A spin glass with unequal bonds on the triangular lattice, repeating every 12 sites

The infinite triangular lattice consists of the integer points (x, y), with metric R² = x² + xy + y². Spins σ = ±1 have H = −Σ J σσ′, with bonds on the pairs at R² = 1. The couplings have periods (4,0) and (0,3). Counting x from 0 along each row, the rows y = 0 to 2 of a cell are abcd, efgh, ijkl. Two letters name a bond, which may cross into the next cell. Unless listed, J = 1.

Sample 1: J = −1 on bf, cf, dl, fj; J = −2 on ad, cd, ck; J = 2 on cl, dh, el, fi, gj, hk, hl; J = 3 on di, ef, eh, gk.
Sample 2: J = −1 on bc, bf, fg, gh, gj; J = −2 on ae, ai, dh, hk; J = 2 on cl, dl, el, ij; J = −3 on bk; J = 3 on ad, ah, il, kl.
Sample 3: J = −1 on ad, ah, bc, bf, cg, ck, fj, kl; J = −2 on cl, fg, gk; J = 2 on ae, cd, cf, dl, fi; J = −3 on ab, di, gh, il; J = 3 on dh.
Sample 4: J = −1 on aj, cd, di, dl, eh, el; J = −2 on dg; J = 2 on ai, bj, cl, gk, il; J = −3 on cf, gh; J = 3 on bf, dh, ei.

Bound each sample's ground-state energy per cell, E₀, over all configurations of the infinite lattice.

Per cell, E = −S + 2W, where S is the sum of the strengths |J|, and W is that sum over the broken (positive) terms. A loop with a negative product of J is frustrated: it must break a bond. If such loops are weighted so that those through each term add to at most its strength, their total weight is at most W. Those tried here repeat no letter, and loops must close in the infinite lattice.

Sample 1 has S = 54. Its shortest candidates have 3 terms (adh, adi, bck, bef, cdg, cfg, ckl, dil, fgj, fij), and the best weights give W ≥ 8. Breaking ah, ai, bc, be, cg, dl, fj, kl in every cell would pay for these, but gives abfe no break. Allowing up to 4 terms (28 candidates) gives 9.
The certificate puts weight 1 on adh, adi, bef, bck, ckl, cdg, fgj, cdil, diel. So E₀ ≥ −54 + 2·9 = −36.
Setting σ = +1 only on c breaks ad, bc, bf, cg, cl, dl, fj, so W = 9 and E₀ = −36. The shortest loops proved 89% of W. A ground state can break terms with spare strength only at zero density, and here these are ab, ae, aj, bj, cf, dh, ef, eh, el, fi, gh, gj, gk, hk, hl, ij, jk.

Sample 2 has S = 54. Its shortest candidates have 3 terms (abe, adh, adi, aeh, aij, bef, bjk, cfg, gjk, hkl), and the best weights give W ≥ 9. Breaking aj, be, cf, dh, di, eh, hl, jk in every cell would pay for these, but gives abji no break. Allowing up to 4 terms (28 candidates) gives 10.
The certificate puts weight 2 on adh; 1 on aij, bef, cfg, gjk, hkl, abji, adgh, ehkl. So E₀ ≥ −54 + 2·10 = −34.
Setting σ = −1 only on a, b, h breaks ad, aj, be, bj, eh, fg, gj, hl, so W = 10 and E₀ = −34. The shortest loops proved 90% of W. Strength is spare on ae, bc, bk, cd, ck, cl, di, dl, ei, el, fi, fj, il, kl.

Sample 3 has S = 54. Its shortest candidates have 3 terms (abe, abj, aeh, bef, cdg, cdl, ckl, dgh, eil, fij, gjk, hkl), and the best weights give W ≥ 10. Breaking ah, aj, be, dg, dl, ei, fj, gj, kl in every cell would pay for these, but gives abji no break. Allowing up to 4, 5, 6 terms (34, 70, 162 candidates) gives 10, 10, 11.
The certificate puts weight 2 on cdl; 1 on aeh, abj, bef, dgh, eil, fij, gjk, hkl, abkgfi. So E₀ ≥ −54 + 2·11 = −32.
Setting σ = +1 only on b, g, j, k, and reversing all spins with each step of (4,0), breaks aj, be, cl, dg, eh, el, gk, hk, ij, so W = 11 and E₀ = −32. The shortest loops proved 91% of W. Strength is spare on ab, ad, ae, bc, cf, cg, ck, dh, di, fg, gh, il.

Sample 4 has S = 52. Its shortest candidates have 3 terms (abj, adi, aeh, aij, bcf, cfg, eil, ghk), and the best weights give W ≥ 7. Breaking ad, ae, aj, bc, cg, el, hk in every cell would pay for these, but gives ahdi no break. Allowing up to 4 terms (26 candidates) gives 9.
The certificate puts weight 1 on aeh, aij, adi, bcf, cfg, eil, ghk, bfck, ghlk. So E₀ ≥ −52 + 2·9 = −34.
Setting σ = +1 only on d, h breaks ad, ah, aj, cf, el, hk, hl, so W = 9 and E₀ = −34. The shortest loops proved 78% of W. Strength is spare on ab, be, bf, bj, cd, cl, dg, dh, dl, ef, ei, fi, fj, gh, gj, il, jk.

All this took 0.3 s, with the cell's loops already listed.